# Finding the square that refutes an approximate density matrix: one C–H σ bond and two C–N π bonds of [NC···H···CH₂CH₃]⁺ with H1 1.10 Å from C2 and 1.79 Å from C4

The reacting complex [NC···H···CH₂CH₃]⁺, with H1 1.10 Å from C2 and 1.79 Å from C4, in a straight line. Its heavy atoms lie in the xy plane. Bond lengths in Å: C2–N 1.14. We keep 6 electrons in 6 localized RHF/cc-pVDZ orbitals, and freeze the other 24. Filled in the mean field: 1 = σ(H1–C2), 2 = π(C2–N), 3 = πz(C2–N). Empty: 4 = π*(C2–N), 5 = πz*(C2–N), 6 = σ*(H1–C2). Only the repulsion integrals that round to at least 20 millihartree in size are kept, and the mean field of the others is included in h.

H = Σ h_pq E_pq + ½ Σ (pq|rs) (E_pq E_rs − δ_qr E_ps), where E_pq = a†_p↑ a_q↑ + a†_p↓ a_q↓. It is defined by these rounded integrals, in millihartree, with h_pq = h_qp and (pq|rs) = (qp|rs) = (rs|pq). Any others are zero.
h11 = −3162, h22 = −2886, h33 = −2886, h44 = −2545, h55 = −2545, h66 = −2270, h16 = 329, h24 = −115, h35 = −115
(11|11) = 681, (11|22) = 369, (11|33) = 369, (11|44) = 400, (11|55) = 400, (11|66) = 670, (22|22) = 532, (22|33) = 489, (22|44) = 532, (22|55) = 494, (22|66) = 384, (33|33) = 532, (33|44) = 494, (33|55) = 532, (33|66) = 384, (44|44) = 562, (44|55) = 518, (44|66) = 415, (55|55) = 562, (55|66) = 415, (66|66) = 706
(14|14) = 32, (15|15) = 32, (16|16) = 163, (23|23) = 22, (24|24) = 155, (35|35) = 155, (45|45) = 22, (46|46) = 24, (56|56) = 24
(11|24) = 112, (11|35) = 112, (22|16) = −82, (22|24) = −31, (22|35) = −28, (33|16) = −82, (33|24) = −28, (33|35) = −31, (44|16) = −92, (44|24) = −35, (44|35) = −31, (55|16) = −92, (55|24) = −31, (55|35) = −35, (66|24) = 115, (66|35) = 115
(12|14) = 23, (13|15) = 23, (14|46) = −25, (15|56) = −25, (16|24) = −34, (16|35) = −34, (24|35) = 124

Proved bounds are rounded outwards. Means, estimates and other approximate numbers below are rounded one at a time, so a list of them can miss its exact total in the last digit, and one that shows as zero may just be small.

Several common approximations to the lowest energy E of 6 electrons aren't the energy of any state, so they can fall below E. When one does, its one- and two-electron density matrices must give a negative mean to some operator that is really nonnegative. The aim is to find a simple one, a square |A|² = A†A, since the same squares are what a rigorous lower bound would need.

## A trial state

H is small enough to diagonalize numerically, so we use the ground state and its energy to choose a short trial state, allowing up to six configurations and 20 determinants in all. For an upper bound, mix these configurations, where |2↑↑↓↓0⟩ means a†_1↑ a†_1↓ a†_2↑ a†_3↑ a†_4↓ a†_5↓ acting on the vacuum, and so on:
φ1 = |222000⟩
φ2 = |220020⟩ + |202200⟩
φ3 = |2↑↑↓↓0⟩ − |2↑↓↓↑0⟩ − |2↓↑↑↓0⟩ + |2↓↓↑↑0⟩
φ4 = |022002⟩
φ5 = |↑2↑0↓↓⟩ − |↑2↓0↑↓⟩ − |↓2↑0↓↑⟩ + |↓2↓0↑↑⟩ + |↑↑2↓0↓⟩ − |↑↓2↑0↓⟩ − |↓↑2↓0↑⟩ + |↓↓2↑0↑⟩
φ6 = |022200⟩ + |022020⟩
The determinant |222000⟩ has the energy −2·3162 − 2·2886 − 2·2886 + 681 + 532 + 532 + 4·369 + 4·369 + 4·489 − 2·22 = −11259. By the Slater–Condon rules, the lower triangle of ⟨φi|H + 11259|φj⟩ is
φ1: 0
φ2: 310, 1672
φ3: −496, −992, 4452
φ4: 163, 0, 0, 1929
φ5: −272, −272, 544, −272, 15312
φ6: 64, 0, 0, 48, 0, 3958
Take ψ = 200 φ1 − 25 φ2 + 15 φ3 − 16 φ4 + 2 φ5 − 3 φ6. Then ⟨ψ|H + 11259|ψ⟩ = −3950350 and ⟨ψ|ψ⟩ = 42456, so E ≤ −11259 − 3950350/42456 ≤ −11352.0.

## Three approximations

For each excited configuration φk, let v be its matrix element with φ1, d its diagonal element in the matrix above, and s = ⟨φk|φk⟩. Second-order (Epstein–Nesbet) perturbation theory gives it the amplitude −v/d and lowers the energy by v²/d. Treating the excitations as independent solves each 2 × 2 problem with φ1 exactly, which lowers the energy by √((d/2s)² + v²/s) − d/2s. The coupled electron pair approximation CEPA(0) keeps the couplings between the excitations, and solves Σ_l K_kl t_l = −v_k, with K the excited configurations' block of the matrix above. Each excitation then lowers the energy by −v t. We confine all three methods to these configurations, which we picked from the single and double excitations of φ1 in the ground state.

| configuration | v | d | s | second order | independent | CEPA(0) t | −v t |
| --- | --- | --- | --- | --- | --- | --- | --- |
| φ2 | 310 | 1672 | 2 | 57.48 | 53.99 | −0.13633 | 42.26 |
| φ3 | −496 | 4452 | 4 | 55.26 | 52.76 | 0.07968 | 39.52 |
| φ4 | 163 | 1929 | 1 | 13.77 | 13.68 | −0.0826 | 13.46 |
| φ5 | −272 | 15312 | 8 | 4.83 | 4.82 | 0.01104 | 3.00 |
| φ6 | 64 | 3958 | 2 | 1.03 | 1.03 | −0.0152 | 0.97 |

The energies are about −11391.4 from second-order perturbation theory, −11385.3 from independent excitations and −11358.2 from CEPA(0). Diagonalizing gives E ≈ −11357.4 (computed, not proved), so all three are too low. Consider CEPA(0).

## Its density matrices

The linear equations make ⟨u|H − E₁|u⟩ stationary, for u = φ1 + Σ t φ and E₁ the energy of φ1, and its value is then Σ v t. So the method's energy is Σ w ⟨u|H|u⟩ for these unnormalized vectors u and weights w, with the amplitudes rounded:
u1 = φ1 − 0.136 φ2 + 0.08 φ3 − 0.083 φ4 + 0.011 φ5 − 0.015 φ6, with w = 1
u2 = φ1, with w = −0.070899
The last weight makes Σ w ⟨u|u⟩ = 1. With these rounded amplitudes, taking the means of all one- and two-electron operators by the same rule gives the energy −11358.2 and the occupations (1.984, 1.937, 1.937, 0.064, 0.064, 0.015), after rounding. Only φ1 has a negative weight. So a square can be negative only if it is smaller on u1 than on φ1, for their lengths.

## The search

Let P_pp = a_p↓ a_p↑ and P_pq = a_q↓ a_p↑ + a_p↓ a_q↑ remove singlet pairs, let R_pq = (√2 a_q↑ a_p↑, a_q↓ a_p↑ + a_q↑ a_p↓, √2 a_q↓ a_p↓) remove a triplet pair, and let S_pq = ½ a_p† σ a_q, with σ the Pauli matrices. Write P12 for P_pq with p = 1 and q = 2, and so on, and sum a vector's square over its components. Squares of the P and R make up the D condition, those of their adjoints the Q condition, and those of the E and S the G condition. In each of the six types P, R, P†, R†, E and S, start from an operator A that annihilates φ1, and an operator B that takes φ1, or another configuration, to the same place as A takes an excited configuration. The mean of |A + cB|² is least at c = −⟨A†B⟩/⟨B†B⟩, where it is ⟨A†A⟩ − ⟨A†B⟩²/⟨B†B⟩. To find such pairs, compute these means for every A that annihilates φ1 and every B of its type that doesn't, apart from the E_pp and S_pp.

Of the 42 pairs with |⟨A†B⟩| > 0.02 and ⟨B†B⟩ > 0.1, the table has the eight with the largest ⟨A†B⟩²/⟨B†B⟩, taking at most two of each type.

| A | B | ⟨A†A⟩ | ⟨A†B⟩ | ⟨B†B⟩ | least mean |
| --- | --- | --- | --- | --- | --- |
| R45 | R23 | 0.0384 | −0.4800 | 5.6599 | −0.0023 |
| P22† | P44† | 0.0185 | −0.1360 | 0.9552 | −0.0009 |
| P33† | P55† | 0.0185 | −0.1360 | 0.9552 | −0.0009 |
| R23† | R45† | 0.0384 | −0.4800 | 5.6572 | −0.0023 |
| E24 | E53 | 0.0892 | −0.3200 | 1.9626 | 0.0370 |
| E35 | E42 | 0.0892 | −0.3200 | 1.9626 | 0.0370 |
| S24 | S42 | 0.0277 | 0.2040 | 1.4328 | −0.0013 |
| S35 | S53 | 0.0277 | 0.2040 | 1.4328 | −0.0013 |

An operator can take part in several excitations, and then it needs a partner for each. So in each type, take up to ten operators from the leading pairs, and try every set of two to four of them that has an A and a B and is connected by means above 0.02 in size. The best set is the one whose matrix of means ⟨X†Y⟩ has the lowest eigenvalue, after a penalty for each extra operator. Of the 65 sets tried, the best in each type has only two operators.

## A negative square

Among the best sets of each type, the most negative eigenvalue is about −0.0023, and comes from adding a triplet pair. Rounding its eigenvector gives the square
|R23† + 0.08 R45†|²
Its matrix elements ⟨u|·|u⟩ in u1 and u2 are about 0.00053 and 0.03840. With their weights these add up to about −0.00219, and exact arithmetic confirms that the sum is negative. In ψ, which is a real state, the same square has the mean 0.00059.

## Result

So it is proved that no state, pure or mixed, has these density matrices: they break the Q condition. The lowest eigenvalues of the whole D, Q and G matrices, in these operators, are about −0.0023, −0.0023 and −0.0013. Imposing all three conditions and minimizing gives a lower bound of about −11363.0 (computed, not proved), which is 4.8 below the approximate energy. So these squares rule out the method's density matrices, but this bound doesn't rule out its energy.

# The same method for 6 electrons in 6 orbitals of [NC···H···CH₂CH₃]⁺ with H1 1.76 Å from C2 and 1.13 Å from C4

The reacting complex [NC···H···CH₂CH₃]⁺, with H1 1.76 Å from C2 and 1.13 Å from C4, in a straight line. Its heavy atoms lie in the xy plane. Bond lengths in Å: C2–N 1.14. We keep 6 electrons in 6 localized RHF/cc-pVDZ orbitals, and freeze the other 24. Filled in the mean field: 1 = σ(C2–H1–C4), 2 = π(C2–N), 3 = πz(C2–N). Empty: 4 = π*(C2–N), 5 = πz*(C2–N), 6 = σ*(H1–C2). Only the repulsion integrals that round to at least 20 millihartree in size are kept, and the mean field of the others is included in h.

H = Σ h_pq E_pq + ½ Σ (pq|rs) (E_pq E_rs − δ_qr E_ps), where E_pq = a†_p↑ a_q↑ + a†_p↓ a_q↓. It is defined by these rounded integrals, in millihartree, with h_pq = h_qp and (pq|rs) = (qp|rs) = (rs|pq). Any others are zero.
h11 = −2545, h22 = −2833, h33 = −2833, h44 = −2476, h55 = −2476, h66 = −2463, h12 = 2, h16 = 281, h24 = −48, h35 = −48, h46 = −3
(11|11) = 540, (11|22) = 269, (11|33) = 269, (11|44) = 286, (11|55) = 286, (11|66) = 491, (22|22) = 549, (22|33) = 504, (22|44) = 541, (22|55) = 501, (22|66) = 390, (33|33) = 549, (33|44) = 501, (33|55) = 541, (33|66) = 390, (44|44) = 561, (44|55) = 517, (44|66) = 417, (55|55) = 561, (55|66) = 417, (66|66) = 601
(16|16) = 140, (23|23) = 22, (24|24) = 159, (35|35) = 159, (45|45) = 22, (46|46) = 25, (56|56) = 25
(11|16) = 67, (11|24) = 66, (11|35) = 66, (22|16) = −87, (22|24) = −30, (22|35) = −27, (33|16) = −87, (33|24) = −27, (33|35) = −30, (44|16) = −96, (44|24) = −31, (44|35) = −28, (55|16) = −96, (55|24) = −28, (55|35) = −31, (66|16) = −59, (66|24) = 103, (66|35) = 103
(16|24) = −36, (16|35) = −36, (23|45) = 20, (24|35) = 127

Several common approximations to the lowest energy E of 6 electrons aren't the energy of any state, so they can fall below E.

## A trial state

H is small enough to diagonalize numerically, so we use the ground state and its energy to choose a short trial state, allowing up to six configurations and 20 determinants in all. For an upper bound, mix these configurations, where |2↑↑↓↓0⟩ means a†_1↑ a†_1↓ a†_2↑ a†_3↑ a†_4↓ a†_5↓ acting on the vacuum, and so on:
φ1 = |222000⟩
φ2 = |2↑↑↓↓0⟩ − |2↑↓↓↑0⟩ − |2↓↑↑↓0⟩ + |2↓↓↑↑0⟩
φ3 = |022002⟩
φ4 = |202200⟩
φ5 = |220020⟩
φ6 = |↑2↑0↓↓⟩ − |↑2↓0↑↓⟩ − |↓2↑0↓↑⟩ + |↓2↓0↑↑⟩
The determinant |222000⟩ has the energy −2·2545 − 2·2833 − 2·2833 + 540 + 549 + 549 + 4·269 + 4·269 + 4·504 − 2·22 = −10660. By the Slater–Condon rules, the lower triangle of ⟨φi|H + 10660|φj⟩ is
φ1: 0
φ2: −508, 4452
φ3: 140, 0, 1193
φ4: 159, −468, 0, 826
φ5: 159, −468, 0, 0, 826
φ6: −144, 288, −144, 0, −144, 4850
Take ψ = 100 φ1 + 8 φ2 − 11 φ3 − 13 φ4 − 13 φ5 + 2 φ6. Then ⟨ψ|H + 10660|ψ⟩ = −1059603 and ⟨ψ|ψ⟩ = 10731, so E ≤ −10660 − 1059603/10731 ≤ −10758.7.

## Three approximations

| configuration | v | d | s | second order | independent | CEPA(0) t | −v t |
| --- | --- | --- | --- | --- | --- | --- | --- |
| φ2 | −508 | 4452 | 4 | 57.97 | 55.23 | 0.0827 | 42.01 |
| φ3 | 140 | 1193 | 1 | 16.43 | 16.21 | −0.1153 | 16.14 |
| φ4 | 159 | 826 | 1 | 30.61 | 29.55 | −0.14564 | 23.16 |
| φ5 | 159 | 826 | 1 | 30.61 | 29.55 | −0.14266 | 22.68 |
| φ6 | −144 | 4850 | 4 | 4.28 | 4.26 | 0.01712 | 2.47 |

The energies are about −10799.9 from second-order perturbation theory, −10794.8 from independent excitations and −10766.5 from CEPA(0). Diagonalizing gives E ≈ −10767.3 (computed, not proved), so two of them are too low. Consider independent excitations.

## Its density matrices

For u = φ1 + t φk, and E₁ the energy of φ1, ⟨u|H − E₁|u⟩ is 2tv + t²d. Dividing by ⟨u|u⟩ and minimizing solves the 2 × 2 problem. So the method's energy is Σ w ⟨u|H|u⟩ for these unnormalized vectors u and weights w, with the amplitudes rounded:
u1 = φ1 + 0.109 φ2, with w = 1/1.047524
u2 = φ1 − 0.116 φ3, with w = 1/1.013456
u3 = φ1 − 0.186 φ4, with w = 1/1.034596
u4 = φ1 − 0.186 φ5, with w = 1/1.034596
u5 = φ1 + 0.03 φ6, with w = 1/1.0036
u6 = φ1, with w = −4
With these rounded amplitudes, taking the means of all one- and two-electron operators by the same rule gives the energy −10794.8 and the occupations (1.970, 1.888, 1.884, 0.112, 0.116, 0.030), after rounding. Only φ1 has a negative weight. So a square can be negative only if it is smaller on the other vectors, taken together, than on φ1, for their lengths.

## The search

Of the 32 pairs with |⟨A†B⟩| > 0.02 and ⟨B†B⟩ > 0.1, the table has the eight with the largest ⟨A†B⟩²/⟨B†B⟩, taking at most two of each type.

| A | B | ⟨A†A⟩ | ⟨A†B⟩ | ⟨B†B⟩ | least mean |
| --- | --- | --- | --- | --- | --- |
| P55 | P33 | 0.0334 | −0.1798 | 0.9176 | −0.0018 |
| R45 | R23 | 0.0681 | −0.6243 | 5.3838 | −0.0043 |
| P33† | P55† | 0.0334 | −0.1798 | 0.9176 | −0.0018 |
| R23† | R45† | 0.0681 | −0.6243 | 5.3838 | −0.0043 |
| E24 | E53 | 0.1576 | −0.4162 | 1.9331 | 0.0680 |
| E35 | E42 | 0.1648 | −0.4162 | 1.9331 | 0.0752 |
| S24 | S42 | 0.05016 | 0.26967 | 1.38179 | −0.0025 |
| S35 | S53 | 0.05016 | 0.26967 | 1.37641 | −0.0027 |

Of the 48 sets tried, here is the best in each type, unless it has only two operators, with the lower triangle of its matrix of means.

For moving an electron:
E24: 0.1576
E35: 0.0000, 0.1648
E42: −0.3596, −0.4162, 1.9331
E53: −0.4162, −0.3596, 0.0000, 1.9331
Before rounding, its lowest eigenvalue is about −0.1305.

## A negative square

Among the best sets of each type, the most negative eigenvalue is about −0.1305, and comes from moving an electron. Rounding its eigenvector gives the square
|E24 + 0.98 E35 + 0.37 E42 + 0.37 E53|²
Its matrix elements ⟨u|·|u⟩ in u1, u2, u3, u4, u5 and u6 are about 0.12113, 0.55497, 0.35098, 0.35375, 0.55649 and 0.54760. With their weights these add up to about −0.29151, and exact arithmetic confirms that the sum is negative. In ψ, which is a real state, the same square has the mean 0.07839.

## Result

So it is proved that no state, pure or mixed, has these density matrices: they break the G condition. The lowest eigenvalues of the whole D, Q and G matrices, in these operators, are about −0.0043, −0.0043 and −0.1434. Imposing all three conditions and minimizing gives a lower bound of about −10771.5 (computed, not proved), which rules out the approximate energy too, by 23.3.

# The same method for 6 electrons in 6 orbitals of [NC···H···CH₂CH₃]⁺ with H1 2.35 Å from C2 and 1.09 Å from C4

The reacting complex [NC···H···CH₂CH₃]⁺, with H1 2.35 Å from C2 and 1.09 Å from C4, in a straight line. Its heavy atoms lie in the xy plane. Bond lengths in Å: C2–N 1.14. We keep 6 electrons in 6 localized RHF/cc-pVDZ orbitals, and freeze the other 24. Filled in the mean field: 1 = σ(C2–H1–C4), 2 = π(C2–N), 3 = πz(C2–N). Empty: 4 = π*(C2–N), 5 = πz*(C2–N), 6 = sp(C2). Only the repulsion integrals that round to at least 10 millihartree in size are kept, and the mean field of the others is included in h.

H = Σ h_pq E_pq + ½ Σ (pq|rs) (E_pq E_rs − δ_qr E_ps), where E_pq = a†_p↑ a_q↑ + a†_p↓ a_q↓. It is defined by these rounded integrals, in millihartree, with h_pq = h_qp and (pq|rs) = (qp|rs) = (rs|pq). Any others are zero.
h11 = −2253, h22 = −2781, h33 = −2781, h44 = −2386, h55 = −2385, h66 = −2359, h12 = 2, h16 = −209, h24 = 17, h35 = 17, h46 = 16
(11|11) = 559, (11|22) = 206, (11|33) = 206, (11|44) = 219, (11|55) = 218, (11|66) = 337, (22|22) = 557, (22|33) = 512, (22|44) = 543, (22|55) = 504, (22|66) = 415, (33|33) = 557, (33|44) = 504, (33|55) = 544, (33|66) = 414, (44|44) = 559, (44|55) = 515, (44|66) = 442, (55|55) = 559, (55|66) = 442, (66|66) = 561
(16|16) = 88, (23|23) = 23, (24|24) = 160, (25|25) = 16, (26|26) = 15, (34|34) = 16, (35|35) = 160, (36|36) = 15, (45|45) = 22, (46|46) = 25, (56|56) = 25
(11|16) = −93, (11|24) = 40, (11|35) = 40, (22|16) = 76, (22|24) = −34, (22|35) = −31, (33|16) = 76, (33|24) = −31, (33|35) = −35, (44|16) = 84, (44|24) = −25, (44|35) = −23, (55|16) = 84, (55|24) = −23, (55|35) = −25, (66|16) = 97, (66|24) = 91, (66|35) = 91
(16|24) = 32, (16|35) = 32, (23|45) = 20, (24|35) = 129, (25|34) = 16, (26|46) = 10, (36|56) = 10

Several common approximations to the lowest energy E of 6 electrons aren't the energy of any state, so they can fall below E.

## A trial state

H is small enough to diagonalize numerically, so we use the ground state and its energy to choose a short trial state, allowing up to six configurations and 20 determinants in all. For an upper bound, mix these configurations, where |2↑↓↑↓0⟩ means a†_1↑ a†_1↓ a†_2↑ a†_3↓ a†_4↑ a†_5↓ acting on the vacuum, and so on:
φ1 = |222000⟩
φ2 = |2↑↑↓↓0⟩ + |2↑↓↑↓0⟩ − 2|2↑↓↓↑0⟩ − 2|2↓↑↑↓0⟩ + |2↓↑↓↑0⟩ + |2↓↓↑↑0⟩
φ3 = |220020⟩
φ4 = |202200⟩
φ5 = |022002⟩
φ6 = |↑↑2↓0↓⟩ − |↑↓2↑0↓⟩ − |↓↑2↓0↑⟩ + |↓↓2↑0↑⟩
The determinant |222000⟩ has the energy −2·2253 − 2·2781 − 2·2781 + 559 + 557 + 557 + 4·206 + 4·206 + 4·512 − 2·23 = −10307. By the Slater–Condon rules, the lower triangle of ⟨φi|H + 10307|φj⟩ is
φ1: 0
φ2: −774, 11970
φ3: 160, −654, 824
φ4: 160, −654, 0, 826
φ5: 88, 0, 0, 0, 1398
φ6: 128, −384, 0, 128, 128, 4524
Take ψ = 200 φ1 + 9 φ2 − 29 φ3 − 28 φ4 − 12 φ5 − 4 φ6. Then ⟨ψ|H + 10307|ψ⟩ = −3738154 and ⟨ψ|ψ⟩ = 42805, so E ≤ −10307 − 3738154/42805 ≤ −10394.3.

## Three approximations

| configuration | v | d | s | second order | independent | CEPA(0) t | −v t |
| --- | --- | --- | --- | --- | --- | --- | --- |
| φ2 | −774 | 11970 | 12 | 50.048 | 47.761 | 0.047121 | 36.472 |
| φ3 | 160 | 824 | 1 | 31.068 | 29.977 | −0.156775 | 25.084 |
| φ4 | 160 | 826 | 1 | 30.993 | 29.910 | −0.153573 | 24.572 |
| φ5 | 88 | 1398 | 1 | 5.539 | 5.518 | −0.06128 | 5.393 |
| φ6 | 128 | 4524 | 4 | 3.622 | 3.610 | −0.018215 | 2.332 |

The energies are about −10428.3 from second-order perturbation theory, −10423.8 from independent excitations and −10400.9 from CEPA(0). Diagonalizing gives E ≈ −10402.1 (computed, not proved), so two of them are too low. Consider independent excitations.

## Its density matrices

For u = φ1 + t φk, and E₁ the energy of φ1, ⟨u|H − E₁|u⟩ is 2tv + t²d. Dividing by ⟨u|u⟩ and minimizing solves the 2 × 2 problem. So the method's energy is Σ w ⟨u|H|u⟩ for these unnormalized vectors u and weights w, with the amplitudes rounded:
u1 = φ1 + 0.062 φ2, with w = 1/1.046128
u2 = φ1 − 0.187 φ3, with w = 1/1.034969
u3 = φ1 − 0.187 φ4, with w = 1/1.034969
u4 = φ1 − 0.063 φ5, with w = 1/1.003969
u5 = φ1 − 0.028 φ6, with w = 1/1.003136
u6 = φ1, with w = −4
With these rounded amplitudes, taking the means of all one- and two-electron operators by the same rule gives the energy −10423.8 and the occupations (1.989, 1.885, 1.888, 0.115, 0.112, 0.011), after rounding. Only φ1 has a negative weight. So a square can be negative only if it is smaller on the other vectors, taken together, than on φ1, for their lengths.

## The search

Of the 32 pairs with |⟨A†B⟩| > 0.02 and ⟨B†B⟩ > 0.1, the table has the eight with the largest ⟨A†B⟩²/⟨B†B⟩, taking at most two of each type.

| A | B | ⟨A†A⟩ | ⟨A†B⟩ | ⟨B†B⟩ | least mean |
| --- | --- | --- | --- | --- | --- |
| P44 | P22 | 0.0338 | −0.1807 | 0.9190 | −0.0017 |
| P45 | P23 | 0.0661 | −0.3556 | 1.8397 | −0.0026 |
| P22† | P44† | 0.0338 | −0.1807 | 0.9190 | −0.0017 |
| P23† | P45† | 0.0661 | −0.3556 | 1.8397 | −0.0026 |
| E24 | E42 | 0.1400 | −0.3614 | 1.9104 | 0.0716 |
| E35 | E53 | 0.13372 | −0.36136 | 1.91038 | 0.0654 |
| S24 | S42 | 0.0562 | 0.2710 | 1.3840 | 0.0031 |
| S35 | S53 | 0.0562 | 0.2710 | 1.3887 | 0.0033 |

Of the 55 sets tried, here is the best in each type, unless it has only two operators, with the lower triangle of its matrix of means.

For moving an electron:
E24: 0.1400
E35: 0.0000, 0.1337
E42: −0.3614, −0.3556, 1.9104
E53: −0.3556, −0.3614, 0.0000, 1.9104
Before rounding, its lowest eigenvalue is about −0.1168.

For moving an electron with a spin matrix:
S24: 0.0562
S35: 0.0000, 0.0562
S42: 0.2710, 0.0889, 1.3840
S53: 0.0889, 0.2710, 0.0000, 1.3887
Before rounding, its lowest eigenvalue is about −0.0350.

## A negative square

Among the best sets of each type, the most negative eigenvalue is about −0.1168, and comes from moving an electron. Rounding its eigenvector gives the square
|0.98 E24 + E35 + 0.35 E42 + 0.35 E53|²
Its matrix elements ⟨u|·|u⟩ in u1, u2, u3, u4, u5 and u6 are about 0.127004, 0.306705, 0.309172, 0.491945, 0.497560 and 0.490000. With their weights these add up to about −0.25752, and exact arithmetic confirms that the sum is negative. In ψ, which is a real state, the same square has the mean 0.06171.

## Result

So it is proved that no state, pure or mixed, has these density matrices: they break the G condition. The lowest eigenvalues of the whole D, Q and G matrices, in these operators, are about −0.0025, −0.0025 and −0.1267. Imposing all three conditions and minimizing gives a lower bound of about −10405.7 (computed, not proved), which rules out the approximate energy too, by 18.1.